From D towards DQG, one inequality at a time: BeNC, (5e, 7o)

The model geometry is linear, with these bond lengths in Å: Be–N 1.55; C–N 1.18. H is the Coulomb Hamiltonian of 5 electrons in the 7 natural orbitals of a ²A₁ CASSCF/cc-pVDZ solution, with 6 inner orbitals (6 a₁) kept full. This finite model is defined by its integrals in double precision, and its lower bounds say nothing about the continuum.

Orbitals (C2v labels; main atomic weights; outer means beyond the valence shells):
1 (b₁), 2 (b₂): π(C–N); N 2p 68%, C 2p 30%
3 (a₁): σ on Be; Be 2s 73%, Be 2p 23%
4 (b₁), 5 (b₂): π*(C–N); C 2p 66%, N 2p 31%
6 (b₁), 7 (b₂): partly outer π

The determinant Φ with occupations |2210000⟩ and unpaired spins up lies at −106.9411 hartree. E is H's lowest doublet eigenvalue, in millihartree (mEh) from there, and −E will be called the correlation energy. Starting from the D lower bound, how much does each short violated inequality of type Q or G buy?

Energy bounds are rounded outwards (lower ones down, upper ones up). The gaps and percentages that follow come from the printed numbers.

⟨H⟩ is linear in the one- and two-electron density matrices (the moments), so its minimum under conditions that every state obeys is a lower bound, here certified in interval arithmetic. The minimizing moments are called the optimum. With annihilators a, occupations n = a†a and their total N, ⟨B†B⟩ ≥ 0 for any linear combination B of monomials aa (D), a†a† (Q) or a†a (G). With S_z = S = 1/2, the sum rules are ⟨X(N↑ − 3)⟩ = ⟨X(N↓ − 2)⟩ = ⟨XS₊⟩ = 0 for X = 1 or a†a.

Full CI (108 ²A₁ functions) gives a state Ψ with the leading weights |2210000⟩ 0.948, |1111100⟩ 0.019, |0212000⟩ 0.012, |2010200⟩ 0.012, |1110011⟩ 0.0036, |0210020⟩ 0.0017 and occupations 1.947, 1.947, 1.000, 0.046, 0.046, 0.008, 0.008. Ψ proves E ≤ −78.49 and is numerically exact, so a lower bound's gap to that is its own slack. D gives E ≥ −508.0, a gap of 547% of the correlation energy, and DQG gives E ≥ −81.84 (4.3%, in 0.6 s). Each step below finds a few monomials that expose a violation in the last optimum, imposes the condition on all their combinations (a small block of its matrix), and minimizes again. Progress is given as a share of the way from D to DQG. Moments are uncertified, and those of the D optimum include the occupations 1.113, 1.129, 2.500, 0.040, 0.040, 0.089, 0.090.

Step 1. The optimum violates Q on orbital 3 [σ on Be]. For B = a†₃↑a†₃↓, B†B = (1−n₃↑)(1−n₃↓) = 1 − n₃↑ − n₃↓ + n₃↑n₃↓ has the rounded mean 0.000 in Ψ, but −1.500 in that optimum. Then E ≥ −471.2, up by 36.8, and 8.6% of the way.

Step 2. The optimum violates G on orbitals 1, 2 [π(C–N)]. For B = a†₂↑a₁↑, B†B = n₁↑(1−n₂↑) = n₁↑ − n₁↑n₂↑ has the mean 0.021 in Ψ, but −0.673 in that optimum. Then E ≥ −459.0, up by 12.2, and 11% of the way.

Step 3. The optimum violates G on orbitals 1, 2 [π(C–N)]. For B = a†₁↑a₂↓, B†B = (1−n₁↑)n₂↓ = n₂↓ − n₁↑n₂↓ has the mean 0.018 in Ψ, but −1.260 in that optimum. Then E ≥ −456.0, up by 3.0, and 12% of the way.

Step 4. The optimum violates G on orbitals 1, 2 [π(C–N)]. Take B₁ = a†₁↓a₂↓ and B₂ = a†₂↑a₁↑.
rounded mean of | Ψ | after step 3
B₁†B₁ = (1−n₁↓)n₂↓ = n₂↓ − n₁↓n₂↓ | 0.022 | 0.097
B₂†B₂ = n₁↑(1−n₂↑) = n₁↑ − n₁↑n₂↑ | 0.021 | 0.000
B₁†B₂ = a†₂↓a₁↓a†₂↑a₁↑ = a†₂↑a†₂↓a₁↓a₁↑ | 0.003 | −1.122
In the last column B₂ has a mean square of about zero, which by Cauchy–Schwarz leaves no room for such a cross term. For B = B₁ + B₂, ⟨B†B⟩ = 0.097 + 0.000 − 2×1.122 = −2.147, against 0.049 in Ψ. Then E ≥ −430.0, up by 26.0, and 18% of the way.

Step 5. The optimum violates G on orbitals 1, 2 [π(C–N)]. For B = a†₁↑a₂↑, B†B = (1−n₁↑)n₂↑ = n₂↑ − n₁↑n₂↑ has the mean 0.021 in Ψ, but −0.540 in that optimum. Then E ≥ −418.2, up by 11.8, and 21% of the way.

Step 6. The optimum violates G on orbitals 1, 2 [π(C–N)]. For B = a†₂↑a₁↓, B†B = n₁↓(1−n₂↑) = n₁↓ − n₁↓n₂↑ has the mean 0.018 in Ψ, but −0.674 in that optimum. Then E ≥ −412.3, up by 5.9, and 22% of the way.

Step 7. The optimum violates G on orbitals 2 [π(C–N)], 3 [σ on Be] and 7 [partly outer π]. Take B₁ = a†₃↑a₂↓ and B₂ = a†₃↑a₇↓.
rounded mean of | Ψ | after step 6
B₁†B₁ = n₂↓(1−n₃↑) = n₂↓ − n₂↓n₃↑ | 0.000 | 0.004
B₂†B₂ = (1−n₃↑)n₇↓ = n₇↓ − n₃↑n₇↓ | 0.000 | −0.018
B₁†B₂ = (1 − n₃↑)a†₂↓a₇↓ | 0.000 | 0.172
The last column's −0.018 for B₂ is already impossible, and the cross term makes it worse. For B = B₁ − B₂, ⟨B†B⟩ = 0.004 − 0.018 − 2×0.172 = −0.358, against 0.000 in Ψ. Then E ≥ −406.2, up by 6.1, and 24% of the way.

Step 8. The optimum violates G on orbital 2 [π(C–N)]. For B = a†₂↑a₂↓, B†B = (1−n₂↑)n₂↓ = n₂↓ − n₂↑n₂↓ has the mean 0.012 in Ψ, but −0.336 in that optimum. Then E ≥ −398.6, up by 7.6, and 26% of the way.

Step 9. The optimum violates G on orbitals 1 [π(C–N)], 3 [σ on Be] and 6 [partly outer π]. Take B₁ = a†₃↑a₁↓ and B₂ = a†₃↑a₆↓.
rounded mean of | Ψ | after step 8
B₁†B₁ = n₁↓(1−n₃↑) = n₁↓ − n₁↓n₃↑ | 0.000 | −0.006
B₂†B₂ = (1−n₃↑)n₆↓ = n₆↓ − n₃↑n₆↓ | 0.000 | −0.019
B₁†B₂ = (1 − n₃↑)a†₁↓a₆↓ | 0.000 | −0.179
The last column's −0.019 for B₂ is already impossible, and the cross term makes it worse. For B = B₁ + B₂, ⟨B†B⟩ = −0.006 − 0.019 − 2×0.179 = −0.383, against 0.000 in Ψ. Then E ≥ −383.0, up by 15.6, and 29% of the way.

Step 10. The optimum violates G on orbitals 2 [π(C–N)], 3 [σ on Be] and 5 [π*(C–N)]. Take B₁ = a†₃↑a₅↓ and B₂ = a†₃↑a₂↓.
rounded mean of | Ψ | after step 9
B₁†B₁ = (1−n₃↑)n₅↓ = n₅↓ − n₃↑n₅↓ | 0.000 | 0.060
B₂†B₂ = n₂↓(1−n₃↑) = n₂↓ − n₂↓n₃↑ | 0.000 | 0.009
B₁†B₂ = (1 − n₃↑)a†₅↓a₂↓ | 0.000 | −0.194
In the last column the cross term's size exceeds the Cauchy–Schwarz limit √(0.060×0.009) = 0.023. For B = B₁ + B₂, ⟨B†B⟩ = 0.060 + 0.009 − 2×0.194 = −0.319, against 0.000 in Ψ. Then E ≥ −379.2, up by 3.8, and 30% of the way.

Some later steps, taken in the same way:
step | type | the block's lowest eigenvalue | E ≥ | of the way | gap over −E
15 | G | −0.13 | −363.8 | 34% | 363%
20 | G | −0.11 | −343.0 | 39% | 337%
30 | G | −0.074 | −296.7 | 50% | 278%
40 | G | −0.045 | −257.0 | 59% | 227%

At step 10, withdrawing the block of step 1, 2, 3, 4, 5, 6, 7, 8, 9 or 10 would cost 1.5, under 0.1, 2.2, 19.3, 28.3, 0.9, 16.9, 0.2, 17.2 or 3.8 mEh. After step 40, the whole matrices still have an eigenvalue of −0.096 in Q and −0.35 in G.